Magnetization steps of spins 1 on a ring of 9 with third-neighbour bonds

All 9 sites have spin s = 1. H = Σ J Sᵢ·Sⱼ over 18 bonds:
J = 1 on the path 1–2–…–9, 1–4, 1–7, 1–9, 2–5, 2–8, 3–6, 3–9, 4–7, 5–8, 6–9
Bound the lowest energy E(S) of each total spin. With M the total Sᶻ, which M are provably the ground state's in H − hM?

Bounds on E(S) are rounded outwards (lower ones down, upper ones up), and the largest ε is rounded up. Gaps, steps and percentages come from the printed numbers.

The polarized state has E(9) = 18×1 = 18. A magnon Σ uᵢS⁻ᵢ lowers this by ε if εuᵢ = Σⱼ J sⱼ(uᵢ − uⱼ). Here Σⱼ J sⱼ is 4 on every site, which leads to ε(ε − 3)²(ε³ − 15ε² + 72ε − 111)² = 0. The largest ε is the top root of ε³ − 15ε² + 72ε − 111, just under 6.8794 (2-fold). With each spin split into 2s spins 1/2, magnons are bosons whose hard cores and SᶻSᶻ repulsion (J > 0) only raise the energy, so E(9 − k) ≥ 18 − 6.8794k, and ε is the saturation field.

For S = 3, split H − (10/3)M into solvable pieces and their symmetry images, whose minima add up to a lower bound. S(A) sums the spins on the sites A, and a ⊗ b → c gives the sizes of two spins and of their sum. M′ is a piece's own M:
  (1/3) S(1,4,7)² − (2/3)M′ is least at spin 0: (1/3)×0 − (2/3)×0 = 0; likewise S(2,5,8)² and S(3,6,9)²
  (1/3) S(1,3)·S(2,4) − (2/3)M′ is least at 2 ⊗ 2 → 1: (1/3)×(−5) − (2/3)×1 = −7/3 [9 images]
Bonds in several pieces get their full J: 3×1/3 = 1 on 1–2; 2/3 + 1/3 = 1 on 1–4 (and bonds equivalent by symmetry). The pieces' fields total 5×2/3 = 10/3 on every site. Subtract the squares' s(s+1) terms, 6. The sum is −9×7/3 − 6 = −27, so at M = S, E(S) ≥ −27 + (10/3)S.

A moment bound minimizes ⟨H⟩ requiring only ⟨O†O⟩ ≥ 0 for spin polynomials O of a given degree (at degree 3, scalars and vectors on connected sites), and that S² acts as S(S+1) in the moments used. From degree 2 it also uses two facts about a sector's lowest state: ⟨[H, Sᵢ·Sⱼ×Sₖ]⟩ = 0, and ⟨[O, [H, O]]⟩ ≥ 0 for O = Σ c Sᵢ·Sⱼ. At S = 3 the sizes are 4 (<0.1 s), 54 (<0.1 s) and 388 (0.5 s) moments. Certified bounds on E(S), with the pieces retuned for each S:
S | multiplets | magnons ≥ | pieces ≥ | degree 1 ≥ | degree 2 ≥ | degree 3 ≥ | trial ≤
8 | 8 | 11.120 | 11.000 | 1.603 | 10.839 | 11.120 | 11.121
7 | 36 | 4.241 | 4.000 | −4.512 | 4.481 | 4.793 | 4.958
6 | 111 | −2.639 | −3.000 | −9.863 | −1.091 | −0.721 | −0.473
5 | 258 | −9.518 | −8.334 | −14.449 | −5.878 | −5.467 | −5.167
4 | 468 | −16.397 | −13.000 | −18.271 | −9.872 | −9.446 | −9.117
3 | 672 | −23.277 | −17.000 | −21.329 | −13.066 | −12.654 | −12.322
2 | 750 | −30.156 | −20.000 | −23.622 | −15.458 | −15.077 | −14.780
1 | 603 | −37.036 | −21.500 | −25.151 | −17.031 | −16.688 | −16.495
0 | 232 | −43.915 | −22.500 | −25.915 | −17.800 | −17.474 | −17.469

Relative to the spectrum's width, about 18 + 17.469 = 35.469, the worst gaps to the trial energies are 75% for magnons (at S = 0), 15% for pieces (at S = 2), 27% for degree 1 (at S = 8), 2.1% for degree 2 (at S = 4) and 0.94% for degree 3 (at S = 3).

M = S is lowest wherever its trial energy − hS is below the lower bound − hS′ of every other spin S′. That proves these steps below saturation:
  M = 0 between h = 0 and −16.688 + 17.469 = 0.781
  M = 1 between h = −16.495 + 17.474 = 0.979 and −15.077 + 16.495 = 1.418
  M = 2 between h = −14.78 + 16.688 = 1.908 and −12.654 + 14.78 = 2.126
  M = 3 between h = −12.322 + 15.077 = 2.755 and −9.446 + 12.322 = 2.876
  M = 4 between h = −9.117 + 12.654 = 3.537 and −5.467 + 9.117 = 3.65
  M = 5 between h = −5.167 + 9.446 = 4.279 and −0.721 + 5.167 = 4.446
  M = 6 between h = −0.473 + 5.467 = 4.994 and 4.793 + 0.473 = 5.266
  M = 7 between h = 4.958 + 0.721 = 5.679 and 11.12 − 4.958 = 6.162
  M = 8 between h = 11.121 − 4.793 = 6.328 and 18 − 11.121 = 6.879
The widest of these, at M = 0, spans 11% of the saturation field.